Choosing moments to bound the energy of an acyclic C₁₁H₁₃ cation in the extended Hubbard model

The neutral parent is C₁₁H₁₃, with the SMILES [CH2]C(C=CC=C)=C(C=C)C=C. Its 11 carbons, numbered in that order, have one π orbital each, and the 10 bonds are 1–2–3–4–5–6, 7–8–9, 10–11, 2–7 and 7–10. The Hamiltonian is H = −t Σ hᵢⱼ + U Σ nᵢ↑nᵢ↓ + V Σ (nᵢ − 1)(nⱼ − 1), where hᵢⱼ = Σσ (c†ᵢσ cⱼσ + h.c.) hops along a bond. Here t = 1, U = 4 and V = 1 on the bonds, so energies are in units of t.

E₀ is the lowest energy of this finite lattice model with 10 π electrons. Which of nine families of constraints raise a lower bound on it most?

Bounds are rounded outwards (lower ones down, upper ones up), and in the table of candidates, shares between 1.5% and 2% are rounded down. Unless stated otherwise, gaps and percentages come from the printed numbers.

The Hückel levels are ±2.154, ±1.650, ±1.188, ±1, ±0.474 and 0, so 10 free electrons close a shell below a gap of 0.474, at a total of −12.93. With the interaction, the best determinant found, with Sᶻ = 1, gives E₀ ≤ −6.734, and a Lanczos vector of spin 0 over 213,444 determinants gives E₀ ≤ −8.040. Their difference, 1.306, serves as the correlation energy.

A ground state makes the matrix ⟨A†B⟩ positive semidefinite for A, B in any list of operators, and has ⟨A†(Σnᵢ − 10)⟩ = 0, so the least ⟨H⟩ under these conditions is a lower bound. The first list has 1, cᵢσ, nᵢ, nᵢ↑nᵢ↓, cᵢ↑cᵢ↓, the spins Sᵢ and their adjoints. Averaging over spin rotations and the symmetry (8↔10, 9↔11) leaves 289 unknown moments, and the bound is −13.524. No state has the optimal moments found. They make atom 5 empty, single and double with probabilities p₀ = 0.021, p₁ = 0.979 and p₂ = 0.000, for which Cauchy–Schwarz limits √(⟨h₄₅⟩² + ⟨h₅₆⟩²) to √(8p₁)(√p₀ + √p₂) = 0.41, yet they have √(0.968² + 1.736²) = 1.99.

At atom 2 the equations of motion are
  [c₂↑, H] = −c₁↑ − c₃↑ − c₇↑ + 4n₂↓c₂↑ + φc₂↑,
  [n₂↓c₂↑, H] = 4n₂↓c₂↑ + φn₂↓c₂↑ − (n₂↓c₁↑ − S⁻₂c₁↓ + c†₁↓c₂↑c₂↓) − (n₂↓c₃↑ − S⁻₂c₃↓ + c†₃↓c₂↑c₂↓) − (n₂↓c₇↑ − S⁻₂c₇↓ + c†₇↓c₂↑c₂↓),
where φ = (n₁ − 1) + (n₃ − 1) + (n₇ − 1) is the potential of the other atoms.
They suggest some of these nine candidates, each taken together with adjoints, spin-rotated images and i ↔ j:
- Hubbard operators: nᵢ↓cᵢ↑ on the 11 atoms
- bond hops: c†ᵢσ cⱼσ′ on the 10 bonds
- spin-dressed electrons: Sᶻᵢcⱼ↑ + S⁻ᵢcⱼ↓ on the 10 bonds
- pair-dressed holes: c†ⱼ↓cᵢ↑cᵢ↓ on the 10 bonds
- assisted hops: Σσ (nᵢ,−σ − ½)c†ᵢσ cⱼσ on the 10 bonds
- distant hops: c†ᵢσ cₖσ′ on the 11 pairs i, k two bonds apart
- two-site density matrices: ρ ⪰ 0 on the 10 bonds
- three-site density matrices: ρ ⪰ 0 on the 11 connected triples
- stationarity conditions: ⟨[H, A†B]⟩ = 0, true of any eigenstate, for A and B of the form cᵢ↑ or nᵢ↓cᵢ↑

Each round tries every candidate left. The table gives the share of the remaining gap that it closes, and the best is kept. A row ends when its family is kept. We stop after six rounds. Figures for sets whose bounds aren't printed use unrounded values.

candidate | round 1 | round 2 | round 3 | round 4 | round 5 | round 6
Hubbard operators | 57% | 9% | 12% | 13% | 11% | 9%
bond hops | 81%
spin-dressed electrons | 0% | 13% | 34%
pair-dressed holes | 40% | 2% | 0.1% | 12% | 13%
assisted hops | 40% | 20% | 22% | 19%
distant hops | 2% | 18% | 15% | 6% | 10% | 9%
two-site density matrices | 43% | 6% | 0% | 0% | 0% | 0%
three-site density matrices | 77% | 34%
stationarity conditions | 0% | 1% | 6% | 1.6% | 1% | 1.5%

round | added | moments | largest block | seconds for the kept set | E₀ ≥ | gap/correlation energy
1 | bond hops | 600 | 34 | 0.7 | −9.100 | 81%
2 | three-site density matrices | 1142 | 34 | 2.5 | −8.737 | 53%
3 | spin-dressed electrons | 1315 | 34 | 3.5 | −8.503 | 35%
4 | assisted hops | 1833 | 66 | 6.5 | −8.415 | 29%
5 | pair-dressed holes | 2178 | 66 | 10 | −8.367 | 25%
6 | Hubbard operators | 2415 | 66 | 13 | −8.337 | 23%

The spin-dressed electrons work together with the bond hops: they raise the bound by under 0.001 in round 1, but by 0.138 in round 2. Once the bond hops are in, the gain from three-site density matrices falls from 4.231 to 0.363. Leaving one family out of the final set multiplies its gap by 1.46 (bond hops), 1.67 (three-site density matrices), 1.62 (spin-dressed electrons), 1.22 (assisted hops), 1.12 (pair-dressed holes) and 1.10 (Hubbard operators).

Here are some uncertified moments of the optima found, beside the symmetry-averaged trial state's. Some spin correlations are left out.

moment | round 1 | round 2 | round 6 | trial state
⟨n₁⟩ | 0.887 | 0.871 | 0.865 | 0.849
⟨n₂⟩ | 0.931 | 0.937 | 0.918 | 0.927
⟨n₃⟩ | 0.907 | 0.908 | 0.938 | 0.981
⟨n₄⟩ | 0.901 | 0.906 | 0.922 | 0.953
⟨n₅⟩ | 0.924 | 0.947 | 0.967 | 0.993
⟨n₆⟩ | 0.907 | 0.912 | 0.947 | 0.979
⟨n₇⟩ | 0.893 | 0.854 | 0.821 | 0.738
⟨n₁↑n₁↓⟩ | 0.044 | 0.047 | 0.044 | 0.046
⟨n₂↑n₂↓⟩ | 0.107 | 0.137 | 0.141 | 0.144
⟨n₃↑n₃↓⟩ | 0.077 | 0.089 | 0.114 | 0.125
⟨n₄↑n₄↓⟩ | 0.077 | 0.091 | 0.107 | 0.113
⟨n₅↑n₅↓⟩ | 0.090 | 0.119 | 0.123 | 0.126
⟨n₆↑n₆↓⟩ | 0.055 | 0.067 | 0.078 | 0.090
⟨n₇↑n₇↓⟩ | 0.084 | 0.095 | 0.106 | 0.086
⟨h₁₂⟩ | 1.240 | 1.208 | 1.169 | 1.238
⟨h₂₃⟩ | 0.941 | 0.957 | 0.913 | 0.763
⟨h₂₇⟩ | 0.924 | 0.972 | 0.910 | 0.897
⟨h₃₄⟩ | 1.239 | 1.278 | 1.306 | 1.381
⟨h₄₅⟩ | 0.982 | 0.981 | 0.899 | 0.767
⟨h₅₆⟩ | 1.340 | 1.353 | 1.387 | 1.461
⟨h₇₈⟩ | 0.986 | 1.033 | 0.973 | 0.901
⟨S₁·S₂⟩ | – | −0.321 | −0.284 | −0.315
⟨S₂·S₃⟩ | – | −0.209 | −0.169 | −0.114
⟨S₂·S₇⟩ | – | −0.200 | −0.119 | −0.103
⟨S₃·S₄⟩ | – | −0.374 | −0.361 | −0.420
⟨S₄·S₅⟩ | – | −0.215 | −0.188 | −0.146
⟨S₅·S₆⟩ | – | −0.414 | −0.443 | −0.499

With the multipliers checked in interval arithmetic, the families kept give −8.337 ≤ E₀ ≤ −8.040. For other values of V, here is the bracket with the first list and Hubbard operators, and the share of it that one more family closes.

V | 0 | 0.5 | 2 | 4
E₀ ≤ | −7.023 | −7.478 | −9.768 | −22.788
E₀ ≥ | −8.111 | −9.157 | −14.129 | −26.487
bond hops | 8% | 42% | 77% | 89%
spin-dressed electrons | 52% | 29% | 9% | 10%
pair-dressed holes | 7% | 4% | 3% | 9%
assisted hops | 6% | 17% | 9% | 17%
distant hops | 0% | 0.4% | 3% | 3%
two-site density matrices | 12% | 33% | 22% | 30%
three-site density matrices | 53% | 64% | 68% | 92%
stationarity conditions | 1% | 0% | 0% | 0%